A sum of squares for two coupled anharmonic coordinates

(a) A particle in two dimensions has H = −∇² + V with V = x⁴/2 − x²y² + 9y⁴ (ħ²/2m = 1). E₀ is its lowest energy. Enclose E₀ between a sum of squares and a Gaussian.
(b) As in (a), with V = 2x⁴ − x²y² + 9y⁴.
(c) As in (a), with V = 4x⁴ − x²y² + 9y⁴.

Bounds are rounded outwards (lower ones down, upper ones up). Gaps and percentages come from the rounded numbers as printed.

(a) For any real vector field W, H = ΣAᵢ†Aᵢ + U with Aᵢ = ∂ᵢ + Wᵢ and U = V + div W − |W|². So E₀ ≥ min U.

W = (x, y) has div W = 2 and |W|² = x² + y², so
  U = x⁴/2 − x²y² + 9y⁴ − x² − y² + 2
    = (1/2)(x² − y² − 1)² + (17/2)(y² − 2/17)² + 47/34
and E₀ ≥ 47/34 > 1.382.

W = (x/2, 2y) has div W = 5/2 and |W|² = x²/4 + 4y², so
  U = x⁴/2 − x²y² + 9y⁴ − x²/4 − 4y² + 5/2
    = (1/2)(x² − y² − 1/4)² + (17/2)(y² − 1/4)² + 31/16
and E₀ ≥ 31/16 > 1.937.

Upper bound. Let ψ² be Gaussian with variances (α, β) and mean 0, so that its kinetic energy is 1/(4α) + 1/(4β). Here ⟨V⟩ = 3α²/2 − αβ + 27β². With α = 1/2 and β = 1/6, E₀ ≤ (1/2 + 3/2) + (3/8 − 1/12 + 3/4) = 73/24 < 3.042.

So 1.937 ≤ E₀ ≤ 3.042, a gap of 37% of the zero-point energy. Numerically (uncertified) E₀ ≈ 2.9636. On the same scale the lower bounds 1.382 and 1.937 miss it by 53% and 35%, and the upper by 2.6%.

(b) W = (3x/2, 3y/2) has div W = 3 and |W|² = 9x²/4 + 9y²/4, so
  U = 2x⁴ − x²y² + 9y⁴ − 9x²/4 − 9y²/4 + 3
    = 2(x² − y²/4 − 9/16)² + (71/8)(y² − 45/284)² + 609/284
and E₀ ≥ 609/284 > 2.14.

W = (x, 2y) has div W = 3 and |W|² = x² + 4y², so
  U = 2x⁴ − x²y² + 9y⁴ − x² − 4y² + 3
    = 2(x² − y²/4 − 1/4)² + (71/8)(y² − 17/71)² + 168/71
and E₀ ≥ 168/71 > 2.36.

Upper bound. Here ⟨V⟩ = 6α² − αβ + 27β². With α = 1/3 and β = 1/6, E₀ ≤ (3/4 + 3/2) + (2/3 − 1/18 + 3/4) = 65/18 < 3.62.

So 2.36 ≤ E₀ ≤ 3.62, a gap of 36% of the zero-point energy. Numerically (uncertified) E₀ ≈ 3.490. On the same scale the lower bounds 2.14 and 2.36 miss it by 39% and 32%, and the upper by 3.7%.

(c) W = (3x/2, 3y/2) has div W = 3 and |W|² = 9x²/4 + 9y²/4, so
  U = 4x⁴ − x²y² + 9y⁴ − 9x²/4 − 9y²/4 + 3
    = 4(x² − y²/8 − 9/32)² + (143/16)(y² − 81/572)² + 2865/1144
and E₀ ≥ 2865/1144 > 2.50.

Upper bound. Here ⟨V⟩ = 12α² − αβ + 27β². With α = 1/4 and β = 1/6, E₀ ≤ (1 + 3/2) + (3/4 − 1/24 + 3/4) = 95/24 < 3.96.

So 2.50 ≤ E₀ ≤ 3.96, a gap of 38% of the zero-point energy. Numerically (uncertified) E₀ ≈ 3.848. On the same scale the lower bound misses it by 35%, and the upper by 2.9%.